Is there a gap in a four-state chain with the moves 03 ↔ 11 ↔ 13, 10 ↔ 30 and 23 ↔ 33?

Each site of an infinite chain has the states |0⟩, |1⟩, |2⟩, |3⟩, and H = Σhᵢ, where hᵢ acts on 2 consecutive sites as P₁ + P₂ + P₃ + 2P₄, with orthogonal projectors on
P₁: |03⟩ − 2|11⟩ + |13⟩
P₂: |10⟩ − |30⟩
P₃: |23⟩ + |33⟩
P₄: the span of |21⟩, |22⟩, |31⟩
Bound Δ, the infimum of the positive spectrum over all finite defects and domain walls between zero-energy states.

All bounds are rounded outwards (lower ones down, upper ones up). The percentage width comes from the printed bounds, as does the percentage after “at least”, which is rounded down.

Up to period 3, the repeating patterns on which no term acts are 0, 02, 002 and 012.

Upper bounds. H maps a finite defect in such patterns only to other shapes and positions of it, and any positive level among these is at least Δ. A search of hundreds of defects for low levels gave these examples:
- …000 2032 000…, …000 2112 000… and …000 2132 000… form a closed class, which stays in place. On it 6H = [[1,−2,1], [−2,16,−2], [1,−2,13]]. Here the lowest level is (9 − √69)/6 ≤ 0.1156.
- …000 1 000…, …000 3 000…, …000 11 000… and …000 13 000… form a closed class, which stays in place. On it 6H = [[3,−3,0,0], [−3,4,−2,1], [0,−2,7,−5], [0,1,−5,4]]. Here there is 1 zero mode, and the next level is (6 − √30)/6 ≤ 0.08713.
- …000 201 000…, …000 203 000…, …000 211 000… and …000 213 000… form a closed class, which stays in place. On it 6H = [[3,−3,0,0], [−3,4,−2,1], [0,−2,19,−5], [0,1,−5,16]]. Here the lowest level is at most 0.06010, a root of 6x⁴ − 42x³ + 87x² − 55x + 3.
- …000 232 000… reaches more than 1000 shapes. Keeping 3, 10, 40, 200, 1000 of them, always adding the narrowest neighbour (widths up to 4, 4, 5, 6, 7), and minimizing ⟨H²⟩/⟨H⟩, which ignores zero modes, gives Δ ≤ 0.560, 0.0397, 0.00885, 0.00876, 0.00876.

On 3 sites, h₁+h₂ splits the strings on which it acts into connected classes. Those with the lowest nonzero levels are:
003 011 013 (and 1 more with this spectrum): [[1,−2,1], [−2,4,−2], [1,−2,1]]/6, eigenvalues 0 (×2), 1
010 030 110 130: [[3,−3,0,0], [−3,4,−2,1], [0,−2,7,−5], [0,1,−5,4]]/6, characteristic polynomial x(x − 1)(6x² − 12x + 1), eigenvalues 0, (6 − √30)/6, 1, (6 + √30)/6
021 (and 8 more with this spectrum): 2
the 12 strings connected to 023: characteristic polynomial x(x − 1)(x − 2)²(648x⁸ − 6480x⁷ + 25776x⁶ − 52200x⁵ + 57102x⁴ − 32670x³ + 8415x² − 589x + 4), eigenvalues 0, 0.00759, 0.0942, 0.585, 0.954, …
100 300 (and 3 more with this spectrum): [[1,−1], [−1,1]]/2, eigenvalues 0, 1
203 211 213: [[1,−2,1], [−2,16,−2], [1,−2,13]]/6, characteristic polynomial (x − 2)(3x² − 9x + 1), eigenvalues (9 − √69)/6, 2, (9 + √69)/6
210 230 310 330: [[5,−1,0,0], [−1,2,0,1], [0,0,5,−1], [0,1,−1,2]]/2, characteristic polynomial (x² − 3x + 1)(2x² − 8x + 7), eigenvalues (3 − √5)/2, (4 − √2)/2, (3 + √5)/2, (4 + √2)/2
223 233 323 333: [[5,1,0,0], [1,2,0,1], [0,0,1,1], [0,1,1,2]]/2, characteristic polynomial 4x⁴ − 20x³ + 30x² − 14x + 1, eigenvalues 0.0866, 0.700, 1.55, 2.67
231 331: [[5,1], [1,5]]/2, eigenvalues 2, 3

Lower bounds. Let εₘ be the least nonzero level of m consecutive terms with open ends. Terms more than 1 apart commute, so their products are ≥ 0, and ‖h‖ ≤ 2. Squaring the block and adding its translates, as Knabe did, then gives Δ ≥ (mεₘ − 2)/(m − 1), which no length below makes positive. More flexibly, a semidefinite program makes Σᵢⱼhᵢhⱼ/(m − |i − j|) − γΣhᵢ/m + Y⊗1 − 1⊗Y ≥ 0 on the block, where Y acts on the excited states of m − 1 terms, within each class of strings that they connect. Over all translates Y cancels and only distant products are missing, so H² ≥ γH and Δ ≥ γ.
m | largest matrix | εₘ ≥ | in the class of | unknowns in Y | γ | seconds
2 | 12 | 0.00759 | 023 | 6 | fails (≈ −1.1) | 0.03
3 | 60 | 0.00759 | 0232 | 118 | fails (≈ −0.049) | 0.2
4 | 264 | 0.00759 | 02320 | 2236 | 0.00810 | 9

What mattered at m = 4. Each version of that inequality is limited by a worst block state (uncertified), whose products at distance 0, 1, … add up to about the best γ, in units of its energy. With Y = 0 it has 42, 58, ≈0, ≈0% of its energy on successive terms, whereas Y forces equal shares.
version | % of its energy in the leading parts of h | products by distance | γ
Y = 0 | P₁: 66, P₄: 26, P₂: 8, the rest: <1 | 1.260, −1.652, ≈0, ≈0 | none
no products beyond distance 1 | P₁: 60, P₄: 25, P₂: 15 | 1.254, −1.542 | none
full | P₁: 77, P₂: 12, P₄: 10, P₃: 1 | 1.0980, −1.1352, 0.0434, 0.0019 | 0.00810

So 0.00810 ≤ Δ ≤ 0.00876, a width of 7.5% of the upper bound. The level ε₄ ≤ 0.00760, with 46, 54, ≈0, ≈0% of its energy on successive terms, lies at least 6.1% below Δ: the ends put it inside the bulk gap.